Casimir bounds for Mn₁₀ as a sawtooth ring of 5 triangles

All 10 sites are Mn²⁺ (s = 5/2). H = Σ J Sᵢ·Sⱼ over 15 bonds (model values, cm⁻¹):
J = 6 on 1–2, 1–10, 2–3, 3–4, 4–5, 5–6, 6–7, 7–8, 8–9, 9–10
J = 1 on 1–3, 1–9, 3–5, 5–7, 7–9
Bound E₀, the lowest of its 6.0×10⁷ energies, by splitting H into solvable pieces.

Bounds, including those in the coupled state's steps, are rounded outwards (lower ones down, upper ones up). Gaps, the slack and its shares come from the printed numbers.

If H is a sum of pieces, E₀ is at least the sum of their lowest eigenvalues. S(A) sums the spins on the sites A, so S(A)² = Σ s(s+1) + 2Σ Sᵢ·Sⱼ. Two such spins of sizes a and b, coupled to c (written a ⊗ b → c), have S(A)·S(B) = [c(c+1) − a(a+1) − b(b+1)]/2. Images are under the 10 symmetries generated by (2 10)(3 9)(4 8)(5 7) and (1 3)(4 10)(5 9)(6 8).

Minimizing each bond, E₀ ≥ −10×6×(5/2)×(5/2 + 1) − 5×(5/2)×(5/2 + 1) = −568.75. That would need S₁·S(2,3,9,10) = −4×8.75 = −35, below its minimum −27.5.

A star is a site with some of its neighbours. A linear program shares the couplings among stars:
  0.5 S₁·S(2,3,9,10) ≥ −0.5×(5/2)×(10 + 1) = −13.75; likewise S₃·S(1,2,4,5), S₅·S(3,4,6,7), S₇·S(5,6,8,9) and S₉·S(1,7,8,10)
  5.5 S₁·S(2,10) ≥ −5.5×(5/2)×(5 + 1) = −82.5; likewise S₃·S(2,4), S₅·S(4,6), S₇·S(6,8) and S₉·S(8,10)
Pairs in several pieces get their full J: 5.5 + 0.5 = 6 on 1–2; 2×0.5 = 1 on 1–3 (and pairs equivalent by symmetry). So E₀ ≥ −5×13.75 − 5×82.5 = −481.25. No weights do better: ⟨Sᵢ·Sⱼ⟩ = −7.5 on 1–2, 1–10, 2–3, 3–4, 4–5, 5–6, 6–7, 7–8, 8–9, 9–10; −6.25 on 1–3, 1–9, 3–5, 5–7, 7–9 obeys all such inequalities at this energy. But it makes S(1,2,3)² = 26.25 + 2×(−2×7.5 − 6.25) = −16.25, below its minimum 0.75.

Adding triangles:
  5 S₁·S(2,10) ≥ −5×(5/2)×(5 + 1) = −75; likewise S₃·S(2,4), S₅·S(4,6), S₇·S(6,8) and S₉·S(8,10)
  0.5 S(1,2,3)² ≥ 0.5×(1/2)×(3/2) = 0.375; likewise S(1,9,10)², S(3,4,5)², S(5,6,7)² and S(7,8,9)²
Pairs in several pieces get their full J: 5 + 1 = 6 on 1–2 (and pairs equivalent by symmetry). Subtract the squares' s(s+1) terms, 7.5×8.75 = 65.625. So E₀ ≥ −5×75 + 5×0.375 − 65.625 = −438.75.

S(A)², S(B)² and S(A)·S(B) commute, so mixed pieces are solvable too, bonded or not:
  6 S₂·S(1,3) + 0.5 S(1,3)² is least at 5/2 ⊗ 5 → 5/2: 6×(−15) + 0.5×30 = −75 [5 images]
Subtract the squares' s(s+1) terms, 5×8.75 = 43.75. So E₀ ≥ −5×75 − 43.75 = −418.75.

Any state's mean energy bounds E₀ from above. A collinear state with 2, 4, 6, 8, 10 down frustrates 1–3, 1–9, 3–5, 5–7, 7–9 and gives −10×37.5 + 5×6.25 = −343.75. In a coupled state Sᵢ acts as gᵢS(A) (projection theorem), with g = 1 at first. Joining A to B adds the energy K times the product S(A)·S(B), where K = Σ J gᵢgⱼ over the bonds between them:
  Align S(2,10) to 5: g = 1/2.
  Align S(7,9) to 5: g = 1/2, inner bonds 1×6.25 = 6.25.
  S(7,9) with S₈, 5 ⊗ 5/2 → 5/2: product (8.75 − 30 − 8.75)/2 = −15, K = 2×6×(1/2) = 6, energy −90; g scales by (30 − 15)/8.75 = 12/7 and −5/7.
  S₅ with S(7,8,9), 5/2 ⊗ 5/2 → 5: product (30 − 8.75 − 8.75)/2 = 6.25, K = 1×(6/7) = 6/7, energy 75/14; g scales by 1/2 and 1/2.
  S₁ with S(2,10), 5/2 ⊗ 5 → 5/2: product (8.75 − 8.75 − 30)/2 = −15, K = 2×6×(1/2) = 6, energy −90; g scales by (8.75 − 15)/8.75 = −5/7 and 12/7.
  S(1,2,10) with S₄, 5/2 ⊗ 5/2 → 5: product (30 − 8.75 − 8.75)/2 = 6.25, K = 0, energy 0; g scales by 1/2 and 1/2.
  S(1,2,4,10) with S₃, 5 ⊗ 5/2 → 5/2: product (8.75 − 30 − 8.75)/2 = −15, K = 1×(−5/14) + 6×(3/7) + 6×(1/2) = 73/14, energy −1095/14; g scales by (30 − 15)/8.75 = 12/7 and −5/7.
  S(1,2,3,4,10) with S₆, 5/2 ⊗ 5/2 → 5: product (30 − 8.75 − 8.75)/2 = 6.25, K = 0, energy 0; g scales by 1/2 and 1/2.
  S(1,2,3,4,6,10) with S(5,7,8,9), 5 ⊗ 5 → 0: product (0 − 30 − 30)/2 = −30, K = 1×(−15/49)×(3/7) + 1×(−5/14)×(1/2) + 2×6×(3/7)×(1/2) + 6×(1/2)×(1/2) + 6×(18/49)×(3/7) = 6457/1372, energy < −141.188.
So E₀ ≤ 6.25 − 2×90 + 75/14 − 1095/14 − 141.188 < −387.79, with S = 0.

method | certified E₀ | relative gap to −406.15
15 bonds | ≥ −568.75 | 40%
+ 60 stars | ≥ −481.25 | 18%
+ 5 triangles | ≥ −438.75 | 8.0%
5 pieces as above | ≥ −418.75 | 3.1%
SDP, ⟨O†O⟩ ≥ 0 for O linear in the spins (7 moments, <0.1 s) | ≥ −481.26 | 18%
SDP, O quadratic (128 moments, 0.1 s) | ≥ −407.67 | 0.37%
collinear | ≤ −343.75 | 15%
coupled | ≤ −387.79 | 4.5%
matrix-product state (80 multiplets kept, S = 0, 0.8 s) | ≤ −406.15 | 0

Uncertified ⟨Sᵢ·Sⱼ⟩, averaged over images, in the matrix-product state (coupled state in brackets): −7.23 (−6.90) on 1–2, 5.53 (5.25) on 1–3. The last split's slack, −406.15 + 418.75 = 12.6, divides among its pieces by how far their means in that state (from unrounded correlations) exceed their minima:
piece | mean | minimum | share with images
6 S₂·S(1,3) + 0.5 S(1,3)² | −72.48 | −75 | 100%